The transverse-field Ising model on a 13-site fragment of the face-centred cubic lattice, at Γ = 0.5

With Pauli matrices on 13 sites, H = C − Γ Σ Xᵢ and C = Σ J ZᵢZⱼ over 26 bonds:
J = 1 on 1–4, 2–5, 3–8, 4–5, 4–7, 5–7, 6–11, 7–9, 7–10, 9–10, 9–12, 10–13
J = −1 on 1–2, 1–3, 2–3, 3–4, 3–5, 4–8, 5–8, 6–9, 6–10, 9–11, 10–11, 11–12, 11–13, 12–13
Bound the lowest energy E₀.

Bounds are rounded outwards (lower ones down, upper ones up), and the values g(b) are rounded down before they are summed. Errors come from the printed bounds.

C is least, −14, in 2 configurations, such as {4,5,6,8,9,10} down, which frustrates 3–4, 3–5, 4–5, 9–10, 9–11, 10–11. So −14 − 13×0.5 = −20.5 ≤ E₀ ≤ −14. Give each site half of its bonds' energy, of size at most ½Σ|J|. Xᵢ anticommutes with that, so E₀ ≥ −6×√(0.5² + 1.5²) − √(0.5² + 2²) − 6×√(0.5² + 2.5²) ≥ −26.846. That ignores frustration. Sharing out only 0.15C, and bounding the rest by C's minimum, E₀ ≥ −0.85×14 − 6×√(0.5² + 0.225²) − √(0.5² + 0.3²) − 6×√(0.5² + 0.375²) ≥ −19.523.

No off-diagonal element is positive, so E₀ ≥ min Hψ/ψ over configurations, for any ψ > 0 (Barta). Take ψ = r^(C/2) with r = 0.64. If flipping site i raises C by 2bᵢ, then Hψ/ψ = Σ g(bᵢ) with g(b) = −b/2 − 0.5×0.64ᵇ, which is at least −2.554 at b = 5, −2.084 at 4, −1.632 at 3, −1.205 at 2, −0.82 at 1, −0.5 at 0, −0.282 at −1, −0.221 at −2, −0.408 at −3, −0.981 at −4, −2.157 at −5. The worst configuration at 7 of the 19 values of C:
C | configurations | down spins of the worst | Hψ/ψ
−14 | 2 | {4,5,6,8,9,10} | g(4) + 6g(3) + 6g(1) ≥ −16.796
−12 | 24 | {3,4,5,6,8,9,10} | g(4) + 5g(3) + 6g(1) + g(−1) ≥ −15.446
−10 | 124 | {1,2,3,6,7} | g(5) + g(4) + 3g(3) + 5g(1) + 3g(−1) ≥ −14.48
−2 | 1354 | {1,2,3,6} | g(5) + 3g(3) + 3g(1) + 3g(−1) + 2g(−3) + g(−4) ≥ −12.553
4 | 752 | {3,6,8,9,10} | 3g(3) + 3g(1) + g(0) + 2g(−1) + g(−3) + 3g(−5) ≥ −15.299
10 | 218 | {3,8} | g(3) + 3g(1) + 4g(−1) + g(−3) + g(−4) + 3g(−5) ≥ −13.08
22 | 2 | {3,6,8,11} | 4g(−1) + 2g(−3) + g(−4) + 6g(−5) ≥ −15.867
The other 12 values of C give at least −14.704, so Barta's bound is E₀ ≥ −16.796.

The eigenvector certifies −15.00067 ≤ E₀ ≤ −15.00066. It has mean X ≈ 0.30, and weight ≈ 0.68 on the 2 minima of C. Optimized Barta and Rayleigh bounds, with sizes counted after symmetry, and errors from that upper end relative to the 1.00066 that it gains below −14:
  log ψ ∝ C (1 parameter): −16.766 (176%) and −14.418 (58%)
  a weight per bond (8 parameters, 0.1 s): −15.285 (28%) and −14.657 (34%)
  + ZᵢZⱼ at distance 2 (14 parameters, 0.3 s): −15.084 (8.3%) and −14.962 (3.9%)
  + all ZᵢZⱼ (23 parameters, 0.1 s): −15.069 (6.8%) and −14.975 (2.6%)
  + any function of each bᵢ (33 parameters, 0.5 s): −15.020 (1.9%) and −14.988 (1.3%)
Minimizing ⟨H⟩ subject only to ⟨O†O⟩ ≥ 0 needs no enumeration. It gives −15.485 (48%; 74 moments) with O spanned by 1 and single Paulis, −15.367 (37%; 193 moments) with bond ZZ too and −15.0072 (0.65%; 1314 moments, 2 s) with all bond strings.

The two simple lower bounds at other fields, each retuned, with wC shared out among the sites and the rest bounded by C's minimum:
Γ | w | anticommutation ≥ | r | Barta ≥ | E₀ ≤
0.25 | 0.1 | −16.80 | 0.551 | −15.11 | −14.25
1 | 0.3 | −25.05 | 0.7304 | −21.01 | −17.93
3 | 0.95 | −47.14 | 0.8672 | −43.05 | −40.82
10 | 1 | −132.72 | 0.9532 | −131.42 | −130.61